Magnetization curves of an Ising model on the rectangular lattice, with J₁, J₂, J₄, J₅ and J₆

The infinite rectangular lattice consists of the integer points (x, y), with metric R² = x² + 2y². Each site has a spin σ = ±1, and H = Σ J σᵢσⱼ, counting each pair once, with couplings labelled by symmetry class.

class | R² | example | pairs per site
1 | 1 | (0,0) to (1,0) | 1
2 | 2 | (0,0) to (0,1) | 1
4 | 4 | (0,0) to (2,0) | 1
5 | 6 | (0,0) to (2,1) | 2
6 | 8 | (0,0) to (0,2) | 1

Bound the least energy per site E₀ at each magnetization M from 0 to 1, for (J₁, J₂, J₄, J₅, J₆) = (−4, 1, 1, 1, 1), (20, 21, 3, 4, 10), (8, 2, 2, 1, 1), (10, 4, 3, −3, 1), (4, 3, 4, 3, 4), (10, 3, 9, 3, 10), (4, −1, 1, 1, 1) and (8, 3, −1, −1, 1).

With spatial averages M = ⟨σ⟩ and C = ⟨σᵢσⱼ⟩, the energy per site is E = J₁C₁ + J₂C₂ + J₄C₄ + 2J₅C₅ + J₆C₆. An inequality that holds in every state of a small cluster can be averaged over all the cluster's symmetry images. That makes it a linear constraint on these moments in any configuration, periodic or not. Below, a, b, c, … are the values on a cluster's sites, in order, and brackets give the classes of their pairs. Coexisting domains of two structures attain the chord between their points (M, E). Kanamori's method proves a chord to be E₀ by writing E minus the chord as a sum of nonnegative terms.

For (−4, 1, 1, 1, 1), E = −4C₁ + C₂ + C₄ + 2C₅ + C₆. A search of periodic cells suggests these structures, with moments (M, C₁, C₂, C₄, C₅, C₆):
I: σ = −1 only where y ≡ 0 mod 2 (2-site cell); (0, 1, −1, 1, −1, 1); E = −5
II: σ = −1 only where y ≡ 0 mod 3 (3-site cell); (1/3, 1, −1/3, 1, −1/3, −1/3); E = −13/3
III: σ = +1 everywhere; (1, 1, 1, 1, 1, 1); E = 1

On the pair a (0,0), b (2,1) [in class 5], L₁ = ⟨(1−a)(1−b)⟩ = 1 − 2M + C₅ ≥ 0.
On the straight row a (0,0), b (1,0), c (2,0) [ab, bc in class 1; ac in 4], ⟨(a−b+c)²⟩ = 3 − 4C₁ + 2C₄ ≥ 1, as the sum is odd, so L₂ = 1 − 2C₁ + C₄ ≥ 0.
On (0,0), (2,0), (0,1) [ac in 2; ab in 4; bc in 5], (b+c−a)² ≥ 1 gives L₃ = 1 − C₂ − C₄ + C₅ ≥ 0.
On (0,0), (0,1), (0,2) [ab, bc in 2; ac in 6], (a+b+c)² ≥ 1 gives L₄ = 1 + 2C₂ + C₆ ≥ 0.
Chord I–II is exact, as E − (2M − 5) = L₁ + 2L₂ + L₃ + L₄ ≥ 0.
On (0,0), (0,2) [in class 6], L₅ = ⟨(1−a)(1−b)⟩ = 1 − 2M + C₆ ≥ 0.
On (0,0), (0,1) [in class 2], L₆ = ⟨(1−a)(1−b)⟩ = 1 − 2M + C₂ ≥ 0.
Chord II–III is exact, as E − (8M − 7) = 2L₁ + L₂ + L₅ + L₆ + 2(1 − C₁) ≥ 0.

So in a field, with energy E − hM, M = 0 for 0 < h < 2, M = 1/3 for 2 < h < 8 and M = 1 for h > 8. A linear program at fixed M also bounds E₀, starting from the range that the one-site moment leaves each term alone (Fréchet's inequalities). The table gives its bound at the M of I and II as larger clusters are admitted, and the worst gap there, relative to the 5 by which I beats a random arrangement with the same M, which has E = 0.

M | 0 | 1/3 | gap
each term alone (Fréchet) | −9 | −17/3 | 80%
plus L on ≤ 3 sites | −5 | −13/3 | 0

For (20, 21, 3, 4, 10), E = 20C₁ + 21C₂ + 3C₄ + 8C₅ + 10C₆. The candidates are:
IV: σ = −1 only where x + y ≡ 0 mod 2 (2-site cell); (0, −1, −1, 1, −1, 1); E = −36
V: σ = −1 only where 3x + 2y ≡ 0, 1 mod 6 (6-site cell); (1/3, −1/3, −1/3, 1, −1/3, −1/3); E = −50/3
VI: σ = −1 only where x − y ≡ 0 mod 4 (4-site cell); (1/2, 0, 0, 0, 0, 0); E = 0
III: M = 1, E = 62

On (0,0), (1,0) [in class 1], L₇ = ⟨(1−a)(1−b)⟩ = 1 − 2M + C₁ ≥ 0.
On a (0,−1), b (0,0), c (2,0), d (0,1) [ab, bd in 2; bc in 4; ac, cd in 5; ad in 6], ⟨(a+b+c+d−1)²⟩ = 5 − 8M + 4C₂ + 2C₄ + 4C₅ + 2C₆ ≥ 1, so L₈ = 2 − 4M + 2C₂ + C₄ + 2C₅ + C₆ ≥ 0.
Chord IV–V is exact, as E − (58M − 36) = 6L₄ + L₆ + 20L₇ + 4L₈ + (1 − C₄) ≥ 0.
Chord V–VI is exact, as E − (100M − 50) = 2L₁ + 7L₅ + 15L₆ + 20L₇ + 3L₈ ≥ 0.
On (0,0), (2,0) [in class 4], L₉ = ⟨(1−a)(1−b)⟩ = 1 − 2M + C₄ ≥ 0.
Chord VI–III is exact, as E − (124M − 62) = 8L₁ + 10L₅ + 21L₆ + 20L₇ + 3L₉ ≥ 0.
So M = 0 for 0 < h < 58, M = 1/3 for 58 < h < 100, M = 1/2 for 100 < h < 124 and M = 1 for h > 124. At M = 0 the linear program's bound, with Fréchet's inequalities always kept, drops from −36 to −48 without L₄ and −42 without L₈. No other single L matters there.

For (8, 2, 2, 1, 1), E = 8C₁ + 2C₂ + 2C₄ + 2C₅ + C₆. The candidates are:
IV: M = 0, E = −9
VII: σ = −1 only where x − y ≡ 0 mod 3 (3-site cell); (1/3, −1/3, −1/3, −1/3, 1/3, −1/3); E = −11/3
VI: M = 1/2, E = 0
III: M = 1, E = 15

On the sites of L₂, (a+b+c)² ≥ 1 gives L₁₀ = 1 + 2C₁ + C₄ ≥ 0.
Chord IV–VII is exact, as E − (16M − 9) = 6L₇ + L₈ + L₁₀ ≥ 0.
Chord VII–VI is exact, as E − (22M − 11) = 8L₇ + L₈ + L₉ ≥ 0.
Chord VI–III is exact, as E − (30M − 15) = 2L₁ + L₅ + 2L₆ + 8L₇ + 2L₉ ≥ 0.
So M = 0 for 0 < h < 16, M = 1/3 for 16 < h < 22, M = 1/2 for 22 < h < 30 and M = 1 for h > 30. At M = 0 the linear program's bound drops from −9 to −11 without L₁₀. No other single L matters there.

For (10, 4, 3, −3, 1), E = 10C₁ + 4C₂ + 3C₄ − 6C₅ + C₆. The candidates are:
VIII: σ = −1 only where x + 2y ≡ 0, 1 mod 4 (4-site cell); (0, 0, −1, −1, 1, 1); E = −12
VII: M = 1/3, E = −8
IX: σ = −1 only where x + 2y ≡ 0 mod 4 (4-site cell); (1/2, 0, 0, 0, 1, 1); E = −5
III: M = 1, E = 12

On (0,0), (2,1), (0,2) [ab, bc in 5; ac in 6], (a−b+c)² ≥ 1 gives L₁₁ = 1 − 2C₅ + C₆ ≥ 0.
On a (0,0), b (1,0), c (2,0), d (0,1), e (1,1), add these lines, whose means follow the arrows:
  −(a + b + d + e) → −4M
  2de + ab + bc → 4C₁
  ad + be → 2C₂
  −2cd → −2C₅
  ae − ce → 0, in a further class 3, with R² = 3
Over 2⁵ states the least sum is −4, so L₁₂ = 2 − 2M + 2C₁ + C₂ − C₅ ≥ 0.
Chord VIII–VII is exact, as E − (12M − 12) = 2L₉ + L₁₀ + L₁₁ + 4L₁₂ ≥ 0.
Chord VII–IX is exact, as E − (18M − 14) = 2L₇ + 3L₉ + L₁₁ + 4L₁₂ ≥ 0.
Chord IX–III is exact, as E − (34M − 22) = 4L₆ + 10L₇ + 3L₉ + L₁₁ + 4(1 − C₅) ≥ 0.
So M = 0 for 0 < h < 12, M = 1/3 for 12 < h < 18, M = 1/2 for 18 < h < 34 and M = 1 for h > 34. At M = 0 the linear program's bound drops from −12 to −14 without L₁₀ and −16 without L₁₂. No other single L matters there.

For (4, 3, 4, 3, 4), E = 4C₁ + 3C₂ + 4C₄ + 6C₅ + 4C₆. The candidates are:
X: σ = −1 only where x − y ≡ 0, 1 mod 4 (4-site cell); (0, 0, 0, −1, 0, −1); E = −8
XI: σ = −1 only where 3x + 2y ≡ 0, 1, 2, 3 mod 10 (10-site cell); (1/5, −1/5, 1/5, −3/5, −1/5, −3/5); E = −31/5
XII: σ = −1 only where 3x + 2y ≡ 0, 2, 5, 7 mod 12 (12-site cell); (1/3, 0, 1/3, −1/3, −1/3, −1/3); E = −11/3
VI: M = 1/2, E = 0
III: M = 1, E = 21

On the sites of L₁₁, (a+b+c)² ≥ 1 gives L₁₃ = 1 + 2C₅ + C₆ ≥ 0.
Chord X–XI is exact, as E − (9M − 8) = L₅ + (3/2)L₈ + (1/2)L₉ + 2L₁₀ + (3/2)L₁₃ ≥ 0.
On a (0,−1), b (−2,0), c (−1,0), d (0,0), e (1,0), f (2,0), g (0,1), add:
  −(c + e) − 2(a + b + d + f + g) → −12M
  bc + cd + de + ef → 4C₁
  ad + dg → 2C₂
  bd + ce + df → 3C₄
  ab + af + bg + fg → 4C₅
  ag → C₆
Over 2⁷ states the least sum is −6, so L₁₄ = 6 − 12M + 4C₁ + 2C₂ + 3C₄ + 4C₅ + C₆ ≥ 0.
Chord XI–XII is exact, as E − (19M − 10) = 2L₅ + (1/2)L₈ + (1/2)L₉ + (1/2)L₁₃ + L₁₄ ≥ 0.
Chord XII–VI is exact, as E − (22M − 11) = L₁ + (5/2)L₅ + (1/2)L₈ + (1/2)L₉ + L₁₄ ≥ 0.
Chord VI–III is exact, as E − (42M − 21) = 6L₁ + 4L₅ + 3L₆ + 4L₇ + 4L₉ ≥ 0.
So M = 0 for 0 < h < 9, M = 1/5 for 9 < h < 19, M = 1/3 for 19 < h < 22, M = 1/2 for 22 < h < 42 and M = 1 for h > 42. At M = 0 the linear program's bound drops from −8 to −17/2 without L₈, −10 without L₁₀ and −11 without L₁₃. No other single L matters there.

For (10, 3, 9, 3, 10), E = 10C₁ + 3C₂ + 9C₄ + 6C₅ + 10C₆. The candidates are:
X: M = 0, E = −19
XI: M = 1/5, E = −14
VII: M = 1/3, E = −26/3
VI: M = 1/2, E = 0
III: M = 1, E = 38

Chord X–XI is exact, as E − (25M − 19) = 7L₅ + (3/2)L₈ + (5/2)L₉ + 5L₁₀ + (3/2)L₁₃ ≥ 0.
Chord XI–VII is exact, as E − (40M − 22) = (17/2)L₅ + (5/2)L₉ + 2L₁₀ + (3/2)L₁₄ ≥ 0.
Chord VII–VI is exact, as E − (52M − 26) = (17/2)L₅ + 4L₇ + (9/2)L₉ + (3/2)L₁₄ ≥ 0.
Chord VI–III is exact, as E − (76M − 38) = 6L₁ + 10L₅ + 3L₆ + 10L₇ + 9L₉ ≥ 0.
So M = 0 for 0 < h < 25, M = 1/5 for 25 < h < 40, M = 1/3 for 40 < h < 52, M = 1/2 for 52 < h < 76 and M = 1 for h > 76. At M = 0 the linear program's bound drops from −19 to −26 without L₁₀ and −22 without L₁₃. No other single L matters there.

For (4, −1, 1, 1, 1), E = 4C₁ − C₂ + C₄ + 2C₅ + C₆. The candidates are:
XIII: σ = −1 only where 2x + y ≡ 0, 1 mod 4 (4-site cell); (0, −1, 0, 1, 0, −1); E = −4
XIV: σ = −1 only where x ≡ 0 mod 3 (3-site cell); (1/3, −1/3, 1, −1/3, −1/3, 1); E = −7/3
XV: σ = −1 only where 2x − y ≡ 0, 1 mod 7 (7-site cell); (3/7, −1/7, 3/7, −1/7, −1/7, −1/7); E = −11/7
III: M = 1, E = 7

On the sites of L₁₄, add:
  −(a + b + c + e + f + g) → −6M
  bc + cd + de + ef → 4C₁
  −(ad + dg) → −2C₂
  ce → C₄
  ab + af + bg + fg → 4C₅
  2ag → 2C₆
Over 2⁷ states the least sum is −5, so L₁₅ = 5 − 6M + 4C₁ − 2C₂ + C₄ + 4C₅ + 2C₆ ≥ 0.
Chord XIII–XIV is exact, as E − (5M − 4) = L₇ + (1/2)L₁₀ + (1/2)L₁₅ ≥ 0.
Chord XIV–XV is exact, as E − (8M − 5) = 2L₇ + (1/2)L₉ + (1/2)L₁₅ ≥ 0.
On the sites of L₄, (a−b+c)² ≥ 1 gives L₁₆ = 1 − 2C₂ + C₆ ≥ 0.
Chord XV–III is exact, as E − (15M − 8) = 2L₁ + (1/2)L₅ + 4L₇ + L₉ + (1/2)L₁₆ ≥ 0.
So M = 0 for 0 < h < 5, M = 1/3 for 5 < h < 8, M = 3/7 for 8 < h < 15 and M = 1 for h > 15. At M = 0 the linear program's bound drops from −4 to −5 without L₁₀. No other single L matters there.

For (8, 3, −1, −1, 1), E = 8C₁ + 3C₂ − C₄ − 2C₅ + C₆. The candidates are:
XIII: M = 0, E = −10
VII: M = 1/3, E = −13/3
III: M = 1, E = 9

On the sites of L₈, ⟨(a+b−c+d−1)²⟩ = 5 − 4M + 4C₂ − 2C₄ − 4C₅ + 2C₆ ≥ 1, so L₁₇ = 2 − 2M + 2C₂ − C₄ − 2C₅ + C₆ ≥ 0.
On the rectangle a (0,0), b (1,0), c (0,1), d (1,1) [ab, cd in 1; ac, bd in 2; ad, bc in 3], ⟨(a+b+c+d−1)²⟩ = 5 − 8M + 4C₁ + 4C₂ + 4C₃ ≥ 1, so 1 − 2M + C₁ + C₂ + C₃ ≥ 0. On a (0,−1), b (0,0), c (1,0), d (2,0), e (0,1) [bc, cd in 1; ab, be in 2; ac, ce in 3; bd in 4; ad, de in 5; ae in 6], ⟨(a+b−c−d+e)²⟩ = 5 + 4C₂ − 2C₄ − 4C₅ + 2C₆ − 4C₃ ≥ 1, so 2 + 2C₂ − C₄ − 2C₅ + C₆ − 2C₃ ≥ 0. Adding these two with weights 2 and 1 cancels C₃ and leaves L₁₈ = 4 − 4M + 2C₁ + 4C₂ − C₄ − 2C₅ + C₆ ≥ 0.
Chord XIII–VII is exact, as E − (17M − 10) = 7L₇ + (1/2)L₁₇ + (1/2)L₁₈ ≥ 0.
Chord VII–III is exact, as E − (20M − 11) = L₆ + 8L₇ + L₁₇ ≥ 0.
So M = 0 for 0 < h < 17, M = 1/3 for 17 < h < 20 and M = 1 for h > 20.

The searches whose results were kept took 0.4 s, with candidate clusters and inequalities already listed.